11 repelling beads joined by 12 springs

Classical beads a to k move in a plane. Each of the springs ab, aj, bc, bj, bk, cd, de, ef, fg, fh, fi, gh has the energy r²/2, and each of the 55 pairs of beads adds 1/r, r being their distance. Springs can cross. Enclose the lowest energy E₀.

Bounds are rounded outwards (lower ones down, upper ones up), the best c down, and energies in other dimensions up. Unless stated otherwise, gaps come from the printed bounds.

For any w > 0, 1/r ≥ m(w) − wr²/2 with m = (3/2)w^(1/3), and equality at w = 1/r³. Giving each pair a weight w leaves Σ m(w) plus a quadratic form in the positions, with the matrix Ω = L − L(w), where L is the springs' graph Laplacian and L(w) that of the weights. So Ω ⪰ 0 proves E₀ ≥ Σ m(w).

Equal weights. The degrees are 2, 4, 2, 2, 2, 4, 2, 2, 1, 2, 1, and det(λ − L) = λ(λ − 1)²(λ − 3)²(λ³ − 7λ² + 10λ − 1)(λ³ − 9λ² + 22λ − 11). Its lowest nonzero root, 0.10805, must cover the eigenvalue 11w of L(w), so w = 0.009822 (rounded down) and E₀ ≥ 17.66.

Paths. There are 12, 13, 8, 7, 6, 9 pairs at graph distances D = 1, 2, 3, 4, 5, 6. Try w = c/D³. By Cauchy–Schwarz a pair's r² is at most D times the sum of r² along a shortest path, so it loads each spring there by c/D², shared equally among such paths. The loads, divided by c, are
bc ef: 1 + 4/4 + 4/9 + 4/16 + 6/25 + 9/36 = 3.1844
cd de: 1 + 2/4 + 5/9 + 7/16 + 6/25 + 9/36 = 2.9831
bk fi: 1 + 3/4 + 1/9 + 1/16 + 1/25 + 3/36 = 2.0469
ab bj fg fh: 1 + 2/4 + 1/9 + 1/16 + 1/25 + 3/36 = 1.7969
aj gh: 1
Loads up to 1 keep Ω ⪰ 0, so c ≈ 0.3140. The unrounded c gives m ≈ 1.0196, 0.5098, 0.3399, 0.2549, 0.2039, 0.1699 and E₀ ≥ 26.11. Testing Ω directly allows c = 0.3708, for 27.60.

Free weights. E is convex in the Gram matrix of the beads, so its minimum in 10 dimensions is easy to find, and its unrounded distances give the best w, here rounded down.
pairs | D | r | w | m | r in 2D
ab bj fg fh | 1 | 1.201 | 0.577 | 1.2488 | 1.20–1.23
aj gh | 1 | 0.968 | 1.1 | 1.5484 | 0.94
bc ef | 1 | 1.587 | 0.25 | 0.9449 | 1.59
bk fi | 1 | 1.274 | 0.484 | 1.1777 | 1.27
cd de | 1 | 1.476 | 0.31 | 1.0152 | 1.48
ac cj eg eh | 2 | 2.569 | 0.059 | 0.5839 | 2.38–2.79
ak gi hi jk | 2 | 1.996 | 0.125 | 0.7500 | 1.78–2.29
bd df | 2 | 3.063 | 0.0347 | 0.4893 | 3.07
ce | 2 | 2.953 | 0.0388 | 0.5078 | 2.96
ck ei | 2 | 2.375 | 0.0746 | 0.6314 | 2.31
ad dg dh dj | 3 | 3.991 | 0.0157 | 0.3756 | 3.77–4.26
be cf | 3 | 4.540 | 0.0106 | 0.3295 | 4.55
di dk | 3 | 3.726 | 0.0193 | 0.4024 | 3.65
ae cg ch ej | 4 | 5.442 | 0.0062 | 0.2756 | 5.20–5.74
bf | 4 | 6.127 | 0.00434 | 0.2447 | 6.15
ci ek | 4 | 5.146 | 0.00733 | 0.2914 | 5.07
af bg bh fj | 5 | 7.014 | 0.00289 | 0.2137 | 6.77–7.33
bi fk | 5 | 6.699 | 0.00332 | 0.2238 | 6.63
ag ah gj hj | 6 | 7.891 | 0.00203 | 0.1899 | 7.54–8.53
ai gk hk ij | 6 | 7.568 | 0.0023 | 0.1980 | 7.06–7.73
ik | 6 | 7.261 | 0.00261 | 0.2065 | 7.30
Ω has the diagonal 0.108, 2.053, 1.178, 1.209, 1.178, 2.053, 0.108, 0.108, 0.154, 0.108, 0.154, and exact elimination finds only the positive pivots 0.108, 0.394, 0.464, 0.478, 0.410, 0.937, 0.004, 0.001, 0.0003, 0.001. So E₀ ≥ 30.40. Weights of 14 digits (0.02 s) give 30.427, and with the best of 150 descents in 2D,
30.427 ≤ E₀ ≤ 30.512.

Relative to the upper bound, the gap is 42% with equal weights, 14% with paths, 9.5% with the best c and 0.28% with free weights. The relaxed optimum spans 5 dimensions (numerically), with Σx² = 109, 2.45, 2.36, 0.468, 0.468 along its principal axes. The trial has Σx² = 109, 5.44. Of the gap, from unrounded values, 1.0% is the quadratic form Ω, and the tangents lose 99.0%, led by the rows of ak (58.6%), ac (17.6%) and ad (6.9%). The best energies found in 1D (34.576) and in 3D (30.429) obey the same bound.